Sharing the field among bonds: the XYZ model in a field on a graph of six sites and seven bonds

Each site has a spin ½ with Pauli matrices X, Y, Z, and a string is a product of these. Enclose the lowest eigenvalue E₀ of
  (a) H = −3X₁X₂ + Y₁Y₂ − Z₁Z₂ − 5X₂X₃ − Y₂Y₃ + Z₂Z₃ − 5X₂X₄ − 2Y₂Y₄ − Z₂Z₄ − 3X₃X₄ − Y₃Y₄ − 5X₃X₅ − Y₃Y₅ + Z₃Z₅ − 5X₄X₅ − 2Y₄Y₅ − Z₄Z₅ − 2X₄X₆ − Y₄Y₆ − Z₄Z₆ − 3Z₁ − 3Z₂ − 8Z₃ − 4Z₄ − 8Z₅ − 3Z₆
  (b) H = −5X₁X₂ − 2Y₁Y₂ + 2Z₁Z₂ − 5X₂X₃ + Y₂Y₃ + Z₂Z₃ − 3X₂X₄ + Y₂Y₄ + Z₂Z₄ − 2X₃X₄ − 2Y₃Y₄ − 5X₃X₅ + Z₃Z₅ − 5X₄X₅ + 2Z₄Z₅ − 5X₄X₆ + Y₄Y₆ + Z₄Z₆ − 4Z₁ − 8Z₂ − 2Z₃ − 2Z₄ − 8Z₅ − 4Z₆

Bounds are rounded outwards (lower ones down, upper ones up). Percentages come from the rounded numbers as printed.

(a) Giving each term its own lowest eigenvalue, E₀ ≥ −72. On one bond, ZZ = q = ±1 is conserved, so YY = −qXX and the second Z is q times the first. That leaves two anticommuting strings, so xXX + yYY + zZZ with fields −b and −b′ has the lowest level qz − √((x − qy)² + (b + qb′)²), listed below for q = 1 and then −1. Each site's field may be divided among its bonds so as to raise the total. Split H into the left sides of
  −3X₁X₂ + Y₁Y₂ − Z₁Z₂ − 3Z₁ + (5/2)Z₂ ≥ min(−1 − √(4² + (1/2)²), 1 − √(2² + (11/2)²)) = −1 − √65/2
  −5X₂X₃ − Y₂Y₃ + Z₂Z₃ − (7/2)Z₂ − (7/2)Z₃ ≥ min(1 − √(4² + 7²), −1 − √(6² + 0²)) = 1 − √65
  −5X₂X₄ − 2Y₂Y₄ − Z₂Z₄ − 2Z₂ − 2Z₄ ≥ min(−1 − √(3² + 4²), 1 − √(7² + 0²)) = −6
  −3X₃X₄ − Y₃Y₄ − 2Z₃ − (3/2)Z₄ ≥ min(−√(2² + (7/2)²), −√(4² + (1/2)²)) = −√65/2
  −5X₃X₅ − Y₃Y₅ + Z₃Z₅ − (5/2)Z₃ − (9/2)Z₅ ≥ min(1 − √(4² + 7²), −1 − √(6² + 2²)) = −1 − 2√10
  −5X₄X₅ − 2Y₄Y₅ − Z₄Z₅ − Z₄ − (7/2)Z₅ ≥ min(−1 − √(3² + (9/2)²), 1 − √(7² + (5/2)²)) = 1 − √221/2
  −2X₄X₆ − Y₄Y₆ − Z₄Z₆ + (1/2)Z₄ − 3Z₆ ≥ min(−1 − √(1² + (5/2)²), 1 − √(3² + (7/2)²)) = −1 − √29/2
So E₀ ≥ −7 − 2√10 − √29/2 − 2√65 − √221/2 ≥ −39.5747.

For an upper bound, take these blocks side by side (unnormalized, with Z = 1 on ↑):
  5|↑↑↑⟩ + 3|↑↑↓⟩ + 3|↑↓↑⟩ + 2|↑↓↓⟩ + |↓↑↑⟩ + |↓↑↓⟩ + 2|↓↓↑⟩ + |↓↓↓⟩ on sites 1, 2 and 4, with ⟨Z₁⟩ = 20/27, ⟨X₂⟩ = ⟨X₄⟩ = 8/9, ⟨Y₂⟩ = ⟨Y₄⟩ = ⟨Y₂Y₄⟩ = 0, ⟨Z₂⟩ = 1/3, ⟨Z₄⟩ = ⟨Z₁Z₂⟩ = 4/9, ⟨X₁X₂⟩ = 2/3, ⟨Y₁Y₂⟩ = −8/27, ⟨X₂X₄⟩ = 22/27, ⟨Z₂Z₄⟩ = 4/27
  4|↑↑⟩ + 2|↑↓⟩ + 2|↓↑⟩ + |↓↓⟩ on sites 3 and 5, with ⟨X₃⟩ = ⟨X₅⟩ = 4/5, ⟨Y₃⟩ = ⟨Y₅⟩ = ⟨Y₃Y₅⟩ = 0, ⟨Z₃⟩ = ⟨Z₅⟩ = 3/5, ⟨X₃X₅⟩ = 16/25, ⟨Z₃Z₅⟩ = 9/25
  4|↑⟩ + |↓⟩ on site 6, with ⟨X₆⟩ = 8/17, ⟨Y₆⟩ = 0, ⟨Z₆⟩ = 15/17
A term's mean is the product of its parts' means in the blocks. This gives ⟨H⟩ = −3·(2/3) − 8/27 − 4/9 − 5·(8/9)·(4/5) + (1/3)·(3/5) − 5·(22/27) − 4/27 − 3·(4/5)·(8/9) − 5·(16/25) + 9/25 − 5·(8/9)·(4/5) − (4/9)·(3/5) − 2·(8/9)·(8/17) − (4/9)·(15/17) − 3·(20/27) − 3·(1/3) − 8·(3/5) − 4·(4/9) − 8·(3/5) − 3·(15/17) ≤ −37.5898.

Hence −39.5747 ≤ E₀ ≤ −37.5898, a gap of 5.3% of the trial energy's depth below the spectrum's mean (at 0). Numerically (uncertified) E₀ ≈ −37.8677, so the lower bound has 86% of the slack.

(b) Term by term, E₀ ≥ −73. Split H into the left sides of
  −5X₁X₂ − 2Y₁Y₂ + 2Z₁Z₂ − 4Z₁ − (13/2)Z₂ ≥ min(2 − √(3² + (21/2)²), −2 − √(7² + (5/2)²)) = −2 − √221/2
  −5X₂X₃ + Y₂Y₃ + Z₂Z₃ − (3/2)Z₂ ≥ min(1 − √(6² + (3/2)²), −1 − √(4² + (3/2)²)) = −1 − √73/2
  −3X₂X₄ + Y₂Y₄ + Z₂Z₄ + (1/2)Z₄ ≥ min(1 − √(4² + (1/2)²), −1 − √(2² + (1/2)²)) = −1 − √17/2
  −2X₃X₄ − 2Y₃Y₄ + (1/2)Z₄ ≥ min(−√(0² + (1/2)²), −√(4² + (1/2)²)) = −√65/2
  −5X₃X₅ + Z₃Z₅ − 2Z₃ − 3Z₅ ≥ min(1 − √(5² + 5²), −1 − √(5² + 1²)) = −1 − √26
  −5X₄X₅ + 2Z₄Z₅ − (5/2)Z₄ − 5Z₅ ≥ min(2 − √(5² + (15/2)²), −2 − √(5² + (5/2)²)) = −2 − 5√5/2
  −5X₄X₆ + Y₄Y₆ + Z₄Z₆ − (1/2)Z₄ − 4Z₆ ≥ min(1 − √(6² + (9/2)²), −1 − √(4² + (7/2)²)) = −13/2
So E₀ ≥ −41.9870.

For an upper bound, take these blocks side by side:
  3|↑↑⟩ + 2|↑↓⟩ + 2|↓↑⟩ + |↓↓⟩ on sites 1 and 2, with ⟨Z₁⟩ = ⟨Z₂⟩ = 4/9, ⟨X₂⟩ = 8/9, ⟨Y₂⟩ = 0, ⟨X₁X₂⟩ = 7/9, ⟨Y₁Y₂⟩ = ⟨Z₁Z₂⟩ = 1/9
  |↑⟩ + |↓⟩ on site 3, with ⟨X₃⟩ = 1, ⟨Y₃⟩ = ⟨Z₃⟩ = 0
  2|↑↑⟩ + |↑↓⟩ + 2|↓↑⟩ + |↓↓⟩ on sites 4 and 5, with ⟨X₄⟩ = 1, ⟨Y₄⟩ = ⟨Z₄⟩ = ⟨Z₄Z₅⟩ = 0, ⟨X₅⟩ = ⟨X₄X₅⟩ = 4/5, ⟨Z₅⟩ = 3/5
  2|↑⟩ + |↓⟩ on site 6, with ⟨X₆⟩ = 4/5, ⟨Y₆⟩ = 0, ⟨Z₆⟩ = 3/5
This gives ⟨H⟩ = −5·(7/9) − 2·(1/9) + 2·(1/9) − 5·(8/9) − 3·(8/9) − 2 − 5·(4/5) − 5·(4/5) − 5·(4/5) − 4·(4/9) − 8·(4/9) − 8·(3/5) − 4·(3/5) = −563/15 ≤ −37.5333.

Hence −41.9870 ≤ E₀ ≤ −37.5333, a gap of 12% of the trial energy's depth below the spectrum's mean (at 0). Numerically E₀ ≈ −37.9680, so the lower bound has 90% of the slack.